Two bosons and an impurity in a one-dimensional trap

Two identical bosons A of mass 6 and an atom B of mass 1 move on a continuous line, each in a harmonic trap with ħ = ω = 1. Pairs repel by gδ(x − x′), with g(AA) = 5 and g(AB) = 10. E is the second level of even parity of the internal motion, without the centre of mass's ½.

Bounds are rounded outwards (lower ones down, upper ones up). Gaps come from the printed numbers.

In mass-scaled coordinates this is a plane oscillator, where a pair of reduced mass μ makes a δ line of strength γ = g√μ: 5√3 = 8.6603 for AA and 10√(6/7) = 9.2582 for AB. Each ordering fills a wedge of angle φ, with cos²φ = 3 × (6/7)/6² = 1/14 (74.50°) for AAB and cos²φ = (6/7) × (6/7)/1² = 36/49 (31.00°) for ABA. Free levels are 1, 3, 3, 5, 5, 5, 7, 7, …, and hard cores on all three pairs give 3 + 180°/74.50° in AAB, so 3 ≤ E ≤ 5.417.

In the free states with (2, 0) and (0, 2) quanta along and across AA, √π V = 8.6603 × [[1, 0], [0, 1/2]] + 2 × 9.2582 × [[171/392, 39/392], [39/392, 339/392]] ≈ [[16.738, 1.842], [1.842, 20.343]], with eigenvalues 15.963 and 21.118, so first order estimates 3 + 15.963/√π = 12.006, beyond even the hard-core value.

Weinstein weakens each line by letting it act on only n Hermite modes. With G their free resolvent, each negative eigenvalue of 1/γ + G(ε) is a level lifted above ε. Take ε = 3.58 and the mode exp(−x²/2), which leaves 3.08 for the motion across. On one line G = Γ(−1.29)/2Γ(−0.79) = −0.3106. Between lines √π G = Σⱼ C(2j, j) 4⁻ʲ cos²ʲφ/(2j + 1 − ε):
AA and AB: −1/2.58 − (1/28)/0.58 + (3/1568)/1.42 + 0.000114/3.42 + 7.12×10⁻⁶/5.42 + …, so the whole series gives G = −0.2526
AB and the other AB: −1/2.58 − (18/49)/0.58 + (486/2401)/1.42 + 0.124/3.42 + 0.0797/5.42 + …, so G = −0.4577.
On AA and the normalized sum of the AB modes (whose coupling to AA gains √2), 1/γ + G = [[0.1155 − 0.3106, −0.3572], [−0.3572, 0.1080 − 0.3106 − 0.4577]], with eigenvalues −0.854 and −0.0014. Of three free levels under 3.58, one can stay, so E ≥ 3.58. At 3.63, [[−0.145, −0.347], [−0.347, −0.575]] lifts one of three, too few.

Rayleigh–Ritz with polynomials in each wedge's polar coordinates gives upper bounds. Gaps are relative to the shift from 3, about 2.13.
n | trial functions | lower | upper | gap | time
1 | hard cores | 3.58 | 5.42 | 86% | 70 ms
2 | hard cores | 4.37 | 5.42 | 49% | 90 ms
4 | 45 | 5.102 | 5.126 | 1.1% | 90 ms
8 | 91 | 5.1223 | 5.1254 | 0.15% | 0.15 s
16 | 191 | 5.12474 | 5.12538 | 0.030% | 0.33 s
32 | 305 | 5.12521 | 5.12538 | 0.0080% | 0.88 s
So 5.12521 ≤ E ≤ 5.12538. Eight modes give 4.110 without AA (whose trial ⟨V⟩ is 0.175) and 3.815 without AB (whose trial ⟨V⟩ is 0.105).

The same methods enclose the other low levels of this symmetry.
level | free | bounds (lower at n = 8) | all cores hard
lowest | 1 | [3.17838, 3.17914] | 1 + 180°/74.50° ≈ 3.416 in AAB
third | 3 | [5.487052, 5.487057] | 1 + 360°/74.50° ≈ 5.832 in AAB
fourth | 5 | [6.352460, 6.352462] | 1 + 180°/31.00° ≈ 6.806 in ABA
fifth | 5 | [7.0720, 7.0800] | 5 + 180°/74.50° ≈ 7.416 in AAB
sixth | 5 | [7.439226, 7.439254] | 3 + 360°/74.50° ≈ 7.832 in AAB

Scaling all couplings:
g(AA), g(AB) | lower at n = 16 | upper
0.5, 1 | 3.76845 | 3.76859
2.5, 5 | 4.8631 | 4.8642
10, 20 | 5.26825 | 5.26864
50, 100 | 5.38635 | 5.38655